An organic radical with 12 nuclei, in a field

An electron spin 1/2 has H = 100 Sᶻ + Σ A S·I (model values, MHz) with 2 × ¹H (I = 1/2, A = 10), 9 × ²H (I = 1, A = 3) and 1 × ¹³C (I = 1/2, A = −30). Bound the lowest energy E at M = Sᶻ + Σ Iᶻ = −8, 0 and 8.

Bounds are rounded outwards (lower ones down, upper ones up), and the pieces' minima and the coefficients in Hψ/ψ are rounded down. Gains and percentages come from the printed bounds.

A star of bonds has no sign problem, so by Perron–Frobenius each group's total spin K is maximal in the lowest state, K = (1, 9, 1/2). Give each a piece A S·K + βSᶻ − μm, with m = Sᶻ + Kᶻ. These sum to H − μM if Σβ = 100 + 2μ, and then E ≥ μM + the sum of their minima. Their lower Breit–Rabi levels are −A/4 − μm − ½√(A²(K+½)² + 2Aβm + β²), or AK/2 ± β/2 − μm in the stretched states m = ±(K+½). With μ = 0, β = (64, 36, 0) gives E ≥ −37.718 − 32.152 − 7.500 = −77.37 at every M.

Barta's bound is E ≥ min Hψ/ψ for any ψ > 0, with the off-diagonal elements made negative. View a group as 2K qubits with n up, and take ψ = Π zⁿ. To the diagonal energy, flip-flops add −Σ|A|z(2K − n)/2 with the electron up, and −Σ|A|n/(2z) with it down.

M = −8. The basis state Sᶻ = −1/2, Kᶻ = (1, −8, −1/2) gives E ≤ −(100 + 10×1 − 3×8 + 30×1/2)/2 = −50.5. With μ = −2.3 the minima are:
  A = 10, β = 37, at m = 1/2: −2.5 + 1.15 − ½√(15² + 370 + 37²) ≥ −23.509
  A = 3, β = 62.4, at m = −17/2: −0.75 − 19.55 − ½√(28.5² − 3182.4 + 62.4²) ≥ −39.817
  A = −30, β = −4, at m = −1 (stretched): −7.5 + 2 − 2.3 ≥ −7.800
So E ≥ −23.509 − 39.817 − 7.800 + 18.4 = −52.726. With z = (4.9, 1.19, 1), Hψ/ψ is at least:
  electron up, Σn = 2: −57.13 + 29.5n₁ + 3.285n₂, least at (0, 1, 1): −53.845
  electron down, Σn = 3: −39 − 6.021n₁ − 2.761n₂, least at (2, 1, 0): −53.803
So E ≥ −53.845 by Barta. Diagonalizing 11 states certifies [−51.7174, −51.7173], with ⟨Kᶻ⟩ ≈ (0.93, −7.96, −0.49).

M = 0. The basis state Sᶻ = −1/2, Kᶻ = (1, 0, −1/2) gives E ≤ −(100 + 10×1 + 30×1/2)/2 = −62.5. With μ = −1.4 the minima are:
  A = 10, β = 29.4, at m = 1/2: −2.5 + 0.7 − ½√(15² + 294 + 29.4²) ≥ −20.397
  A = 3, β = 70.4, at m = −1/2: −0.75 − 0.7 − ½√(28.5² − 211.2 + 70.4²) ≥ −38.724
  A = −30, β = −2.6, at m = −1 (stretched): −7.5 + 1.3 − 1.4 ≥ −7.600
So E ≥ −20.397 − 38.724 − 7.600 = −66.721. With z = (4.48, 4.48, 1), Hψ/ψ is at least:
  electron up, Σn = 10: −141.76 + 27.4n₁ + 8.22n₂, least at (0, 9, 1): −67.78
  electron down, Σn = 11: −39 − 6.117n₁ − 1.835n₂, least at (2, 9, 0): −67.749
So E ≥ −67.78 by Barta. Diagonalizing 12 states certifies [−64.9938, −64.9937], with ⟨Kᶻ⟩ ≈ (0.92, 0.03, −0.48).

M = 8. The basis state Sᶻ = −1/2, Kᶻ = (1, 8, −1/2) gives E ≤ −(100 + 10×1 + 3×8 + 30×1/2)/2 = −74.5. With μ = −1 the minima are:
  A = 10, β = 52.1, at m = 1/2: −2.5 + 0.5 − ½√(15² + 521 + 52.1²) ≥ −31.413
  A = 3, β = 47.8, at m = 15/2: −0.75 + 7.5 − ½√(28.5² + 2151 + 47.8²) ≥ −29.472
  A = −30, β = −1.9, at m = −1 (stretched): −7.5 + 0.95 − 1 ≥ −7.550
So E ≥ −31.413 − 29.472 − 7.550 − 8 = −76.435. With z = (8.173, 29.57, 1), Hψ/ψ is at least:
  electron up, Σn = 18: −856.12 + 45.865n₁ + 45.855n₂, least at (0, 17, 1): −76.585
  electron down, Σn = 19: −39 − 5.612n₁ − 1.551n₂, least at (2, 17, 0): −76.591
So E ≥ −76.591 by Barta. Diagonalizing 11 states certifies [−75.4747, −75.4746], with ⟨Kᶻ⟩ ≈ (0.99, 8.00, −0.49).

Each bound's distance from the upper end of E's enclosure, relative to that end's gain below the basis state. The last two bounds optimize a log ψ that is quadratic in the n's:
M | gain | pieces | Barta | quadratic, lower | quadratic, upper
−8 | 1.2173 | 83% | 175% | −51.94 (18%) | −51.7137 (0.30%)
0 | 2.4937 | 69% | 112% | −65.15 (6.3%) | −64.9889 (0.19%)
8 | 0.9746 | 98.5% | 115% | −75.533 (6.0%) | −75.4725 (0.22%)